Which excitation classes a density-matrix bound needs: CHSBr with C–S at 2.3 Å, (8e, 7o)

The model geometry is planar Cs, with these bond lengths in Å: C–S 1.60; C–Br 1.89; C–H 1.10. Angles: Br–C–S 126°, H–C–S 125°. From there C–S is set to 2.3 Å, the pieces moving rigidly. H is the Coulomb Hamiltonian of 8 electrons in the 7 natural orbitals of a ¹A′ CASSCF/cc-pVDZ solution, with 25 inner orbitals (20 a′, 5 a″) kept full. This finite model is defined by its integrals in double precision, and its lower bounds say nothing about the continuum.

Orbitals (Cs labels; main atomic weights):
1 (a″): Br 4pπ
2 (a′): σ(C–H); H 1s 41%, C 2p 32%
3 (a′): σ(C–S); S 3p 47%, C 2p 35%
4 (a″): π(C–S); S 3p 61%, C 2p 38%
5 (a″): π*(C–S); C 2p 57%, S 3p 39%
6 (a′): σ*(C–S); S 3p 52%, C 2p 26%
7 (a′): σ*(C–H); H 1s 55%, C 2p 28%

The determinant Φ with occupations |2222000⟩ lies at −3008.1478 hartree. E is H's lowest singlet eigenvalue, in millihartree (mEh) from there, and −E will be called the correlation energy. If operators are sorted by whether each index is filled or empty in Φ, which classes tighten the lower bound?

Energy bounds are rounded outwards (lower ones down, upper ones up). The gaps and percentages that follow come from the printed numbers.

⟨H⟩ is linear in the one- and two-electron density matrices (the moments), so its minimum under conditions that every state obeys is a lower bound, here certified in interval arithmetic. The minimizing moments are called the optimum. With annihilators a, occupations n = a†a and their total N, ⟨B†B⟩ ≥ 0 for any linear combination B of monomials aa (D), a†a† (Q) or a†a (G). For aaa (T1) or a†aa (T2), the three-electron terms cancel in ⟨B†B + BB†⟩ ≥ 0. The moments are spin-invariant, and obey the sum rules ⟨X(N − 8)⟩ = ⟨XS_z⟩ = 0 for X = 1 or a†a.

Full CI (254 ¹A′ functions) gives a state Ψ with the leading weights |2222000⟩ 0.762, |2220200⟩ 0.130, |2211110⟩ 0.046, |2202020⟩ 0.027, |2200220⟩ 0.014, |2022002⟩ 0.0054 and occupations 1.999, 1.979, 1.861, 1.648, 0.353, 0.140, 0.020. Ψ proves E ≤ −153.810 and is numerically exact, so a lower bound's gap to that is its own slack. DQG gives E ≥ −165.76 in 0.08 s, a gap of 11.95 mEh, or 7.8% of the correlation energy.

Write o for an annihilator on the filled orbitals 1, 2, 3 and 4, and v for one on the empty 5, 6 and 7. The column Φ has ⟨B†B⟩, or ⟨B†B + BB†⟩, in Φ for a monomial B on distinct spin orbitals. Moments are uncertified. Barring one class of monomials from the B of DQG gives:
class | monomials | Φ | E ≥ without it | factor on the gap
oo (D) | C(8,2) = 28 | 1 | −168.03 | ×1.19
ov (D) | 8×6 = 48 | 0 | −167.31 | ×1.13
vv (D) | C(6,2) = 15 | 0 | −168.13 | ×1.20
o†o† (Q) | C(8,2) = 28 | 0 | −174.5 | ×1.73
o†v† (Q) | 8×6 = 48 | 0 | −169.95 | ×1.35
v†v† (Q) | C(6,2) = 15 | 1 | −171.17 | ×1.45
o†o (G) | 8×8 = 64 | 0 | −224.2 | ×5.89
o†v (G) | 8×6 = 48 | 0 | −584 | ×36.0
v†o (G) | 6×8 = 48 | 1 | −574 | ×35.2
v†v (G) | 6×6 = 36 | 0 | −209.2 | ×4.64

Without vv, the optimum violates D, for example on orbitals 3 [σ(C–S)], 6 [σ*(C–S)] and 7 [σ*(C–H)]. Take B₁ = a₃↓a₃↑, B₂ = a₆↓a₆↑ and B₃ = a₇↓a₇↑.
rounded mean of | Ψ | optimum
B₁†B₁ = n₃↑n₃↓ | 0.904 | 0.907
B₂†B₂ = n₆↑n₆↓ | 0.044 | 0.046
B₃†B₃ = n₇↑n₇↓ | 0.008 | 0.011
B₁†B₂ = a†₃↑a†₃↓a₆↓a₆↑ | −0.189 | −0.208
B₁†B₃ = a†₃↑a†₃↓a₇↓a₇↑ | −0.008 | −0.040
B₂†B₃ = a†₆↑a†₆↓a₇↓a₇↑ | 0.002 | −0.009
For B = B₁ + 3B₂ + 2B₃, the last column gives ⟨B†B⟩ = 0.907 + 9×0.046 + 4×0.011 − 6×0.208 − 4×0.040 − 12×0.009 = −0.151, against 0.190 in Ψ.

Without o†o†, the optimum violates Q, for example on orbitals 2 [σ(C–H)], 4 [π(C–S)] and 5 [π*(C–S)]. Take B₁ = a†₅↑a†₅↓, B₂ = a†₄↑a†₄↓ and B₃ = a†₂↑a†₂↓.
rounded mean of | Ψ | optimum
B₁†B₁ = (1−n₅↑)(1−n₅↓) = 1 − n₅↑ − n₅↓ + n₅↑n₅↓ | 0.798 | 0.783
B₂†B₂ = (1−n₄↑)(1−n₄↓) = 1 − n₄↑ − n₄↓ + n₄↑n₄↓ | 0.150 | 0.134
B₃†B₃ = (1−n₂↑)(1−n₂↓) = 1 − n₂↑ − n₂↓ + n₂↑n₂↓ | 0.008 | 0.013
B₁†B₂ = a₅↓a₅↑a†₄↑a†₄↓ = a†₄↑a†₄↓a₅↓a₅↑ | −0.337 | −0.329
B₁†B₃ = a₅↓a₅↑a†₂↑a†₂↓ = a†₂↑a†₂↓a₅↓a₅↑ | −0.014 | −0.073
B₂†B₃ = a₄↓a₄↑a†₂↑a†₂↓ = a†₂↑a†₂↓a₄↓a₄↑ | 0.006 | −0.003
For B = B₁ + 2B₂ + 2B₃, the last column gives ⟨B†B⟩ = 0.783 + 4×0.134 + 4×0.013 − 4×0.329 − 4×0.073 − 8×0.003 = −0.261, against 0.074 in Ψ.

Without o†v, the optimum violates G, for example on orbitals 3 [σ(C–S)], 4 [π(C–S)], 5 [π*(C–S)] and 6 [σ*(C–S)]. Take B₁ = a†₆↓a₃↓, B₂ = a†₅↓a₄↓ and B₃ = a†₃↑a₆↑.
rounded mean of | Ψ | optimum
B₁†B₁ = n₃↓(1−n₆↓) = n₃↓ − n₃↓n₆↓ | 0.920 | 0.722
B₂†B₂ = n₄↓(1−n₅↓) = n₄↓ − n₄↓n₅↓ | 0.813 | 0.706
B₃†B₃ = (1−n₃↑)n₆↑ = n₆↑ − n₃↑n₆↑ | 0.059 | 0.273
B₁†B₂ = a†₃↓a₆↓a†₅↓a₄↓ = −a†₃↓a†₅↓a₆↓a₄↓ | −0.062 | 0.012
B₁†B₃ = a†₃↓a₆↓a†₃↑a₆↑ = a†₃↑a†₃↓a₆↓a₆↑ | −0.189 | −0.442
B₂†B₃ = a†₄↓a₅↓a†₃↑a₆↑ = −a†₃↑a†₄↓a₆↑a₅↓ | 0.117 | 0.428
For B = B₁ − B₂ + 2B₃, the last column gives ⟨B†B⟩ = 0.722 + 0.706 + 4×0.273 − 2×0.012 − 4×0.442 − 4×0.428 = −0.984, against 0.869 in Ψ.

Now add one three-index class to DQG. An eigenvalue is the least value of a condition's mean square over B with coefficients of norm 1, here at the DQG optimum (– if above −10⁻⁵).
class | monomials | Φ | eigenvalue | E ≥ | gap closed
ooo (T1) | C(8,3) = 56 | 1 | – | −165.76 | 0%
oov (T1) | C(8,2)×6 = 168 | 0 | −0.017 | −162.59 | 27%
ovv (T1) | 8×C(6,2) = 120 | 0 | −0.014 | −162.83 | 25%
vvv (T1) | C(6,3) = 20 | 1 | – | −165.76 | 0%
o†oo (T2) | 8×C(8,2) = 224 | 0 | −0.0035 | −165.38 | 3.2%
o†ov (T2) | 8×8×6 = 384 | 0 | −0.018 | −162.37 | 28%
o†vv (T2) | 8×C(6,2) = 120 | 1 | – | −165.76 | 0%
v†oo (T2) | 6×C(8,2) = 168 | 1 | – | −165.76 | 0%
v†ov (T2) | 6×8×6 = 288 | 0 | −0.019 | −162.83 | 25%
v†vv (T2) | 6×C(6,2) = 90 | 0 | −0.0023 | −165.62 | 1.2%

Within o†ov, the DQG optimum violates T2, for example on orbitals 3 [σ(C–S)], 4 [π(C–S)] and 5 [π*(C–S)]. Take B₁ = a†₃↑a₅↑a₄↑ and B₂ = a†₃↓a₅↓a₄↑ (braces are anticommutators).
rounded mean of | Ψ | DQG
{B₁†, B₁} = (1−n₃↑)n₄↑n₅↑ + n₃↑(1−n₄↑)(1−n₅↑) = n₃↑ − n₃↑n₄↑ − n₃↑n₅↑ + n₄↑n₅↑ | 0.021 | 0.014
{B₂†, B₂} = (1−n₃↓)n₄↑n₅↓ + n₃↓(1−n₄↑)(1−n₅↓) | 0.005 | −0.002
{B₁†, B₂} = −[n₄↑ + (1−n₄↑)]a†₃↓a†₅↑a₅↓a₃↑ = −a†₃↓a†₅↑a₅↓a₃↑ | −0.004 | −0.011
The last column's −0.002 for B₂ is already impossible, and the cross term makes it worse. For B = B₁ + B₂, ⟨B†B + BB†⟩ = 0.014 − 0.002 − 2×0.011 = −0.010, against 0.018 in Ψ. Alone, this 2×2 block gives E ≥ −165.38, closing 3.2% of the gap.

Two classes in the same B also bring their cross terms. The best six of the 21 pairs within T1 or T2:
pair | their separate shares | E ≥ | gap closed
oov with ovv | 27% and 25% | −159.93 | 49%
o†ov with v†ov | 28% and 25% | −160.43 | 45%
o†oo with v†ov | 3.2% and 25% | −161.32 | 37%
o†ov with v†oo | 28% and 0% | −161.36 | 37%
o†ov with v†vv | 28% and 1.2% | −161.38 | 37%
o†vv with v†ov | 0% and 25% | −161.55 | 35%

Across oov and ovv, the DQG optimum violates T1, for example on orbitals 2 [σ(C–H)], 3 [σ(C–S)], 4 [π(C–S)], 5 [π*(C–S)] and 6 [σ*(C–S)]. Take B₁ = a₆↑a₃↑a₂↓ and B₂ = a₆↑a₅↑a₄↓.
rounded mean of | Ψ | DQG
{B₁†, B₁} = n₂↓n₃↑n₆↑ + (1−n₂↓)(1−n₃↑)(1−n₆↑) = 1 − n₂↓ − n₃↑ − n₆↑ + n₂↓n₃↑ + n₂↓n₆↑ + n₃↑n₆↑ | 0.0106 | 0.0069
{B₂†, B₂} = n₄↓n₅↑n₆↑ + (1−n₄↓)(1−n₅↑)(1−n₆↑) | 0.0027 | −0.0002
{B₁†, B₂} = [n₆↑ + (1−n₆↑)]a†₂↓a†₃↑a₅↑a₄↓ = a†₂↓a†₃↑a₅↑a₄↓ | −0.0001 | 0.0025
The last column's −0.0002 for B₂ is already impossible, and the cross term makes it worse. For B = B₁ − 2B₂, ⟨B†B + BB†⟩ = 0.0069 − 4×0.0002 − 4×0.0025 = −0.0039, against 0.0218 in Ψ. Alone, this 2×2 block gives E ≥ −165.74, closing 0.2% of the gap.

Across o†ov and v†ov, the DQG optimum violates T2, for example on orbitals 3 [σ(C–S)], 4 [π(C–S)], 5 [π*(C–S)] and 6 [σ*(C–S)]. Take B₁ = a†₄↑a₆↑a₃↑, B₂ = a†₄↓a₆↓a₃↑ and B₃ = a†₅↓a₆↑a₃↓, with {B₂†, B₃} = 0.
rounded mean of | Ψ | DQG
{B₁†, B₁} = n₃↑(1−n₄↑)n₆↑ + (1−n₃↑)n₄↑(1−n₆↑) = n₄↑ − n₃↑n₄↑ + n₃↑n₆↑ − n₄↑n₆↑ | 0.0206 | 0.0136
{B₂†, B₂} = n₃↑(1−n₄↓)n₆↓ + (1−n₃↑)n₄↓(1−n₆↓) | 0.0065 | 0.0068
{B₃†, B₃} = n₃↓(1−n₅↓)n₆↑ + (1−n₃↓)n₅↓(1−n₆↑) | 0.0062 | 0.0038
{B₁†, B₂} = −[n₃↑ + (1−n₃↑)]a†₄↓a†₆↑a₆↓a₄↑ = −a†₄↓a†₆↑a₆↓a₄↑ | −0.0041 | −0.0100
{B₁†, B₃} = −[n₆↑ + (1−n₆↑)]a†₃↑a†₅↓a₄↑a₃↓ = −a†₃↑a†₅↓a₄↑a₃↓ | −0.0025 | −0.0038
For B = B₁ + B₂ + B₃, the last column gives ⟨B†B + BB†⟩ = 0.0136 + 0.0068 + 0.0038 − 2×0.0100 − 2×0.0038 = −0.0034, against 0.0201 in Ψ. Alone, this 3×3 block gives E ≥ −165.74, closing 0.2% of the gap.

From the best pair, classes are added according to the eigenvalue that they expose at the last optimum.
added | eigenvalue | spin-adapted operators | E ≥ | gap over −E | DQG gap closed | seconds
oov, ovv | −0.019 | 114 | −159.93 | 4.0% | 49% | 0.1
ooo | −0.0059 | 138 | −158.35 | 3.0% | 62% | 0.2
vvv | −0.0012 | 147 | −157.83 | 2.6% | 66% | 0.2
v†ov | −0.00088 | 255 | −157.74 | 2.6% | 67% | 0.2
o†vv | −0.00087 | 303 | −157.61 | 2.5% | 68% | 0.2
o†oo | −0.0017 | 391 | −157.17 | 2.2% | 72% | 0.3
o†ov | −0.0029 | 535 | −156.19 | 1.5% | 80% | 0.7
v†oo | −0.0018 | 601 | −155.639 | 1.2% | 85% | 1
v†vv | −0.00070 | 637 | −155.033 | 0.80% | 90% | 1.1

With 18% of the operators, oov and ovv bring 54% of what all of T1 and T2 bring.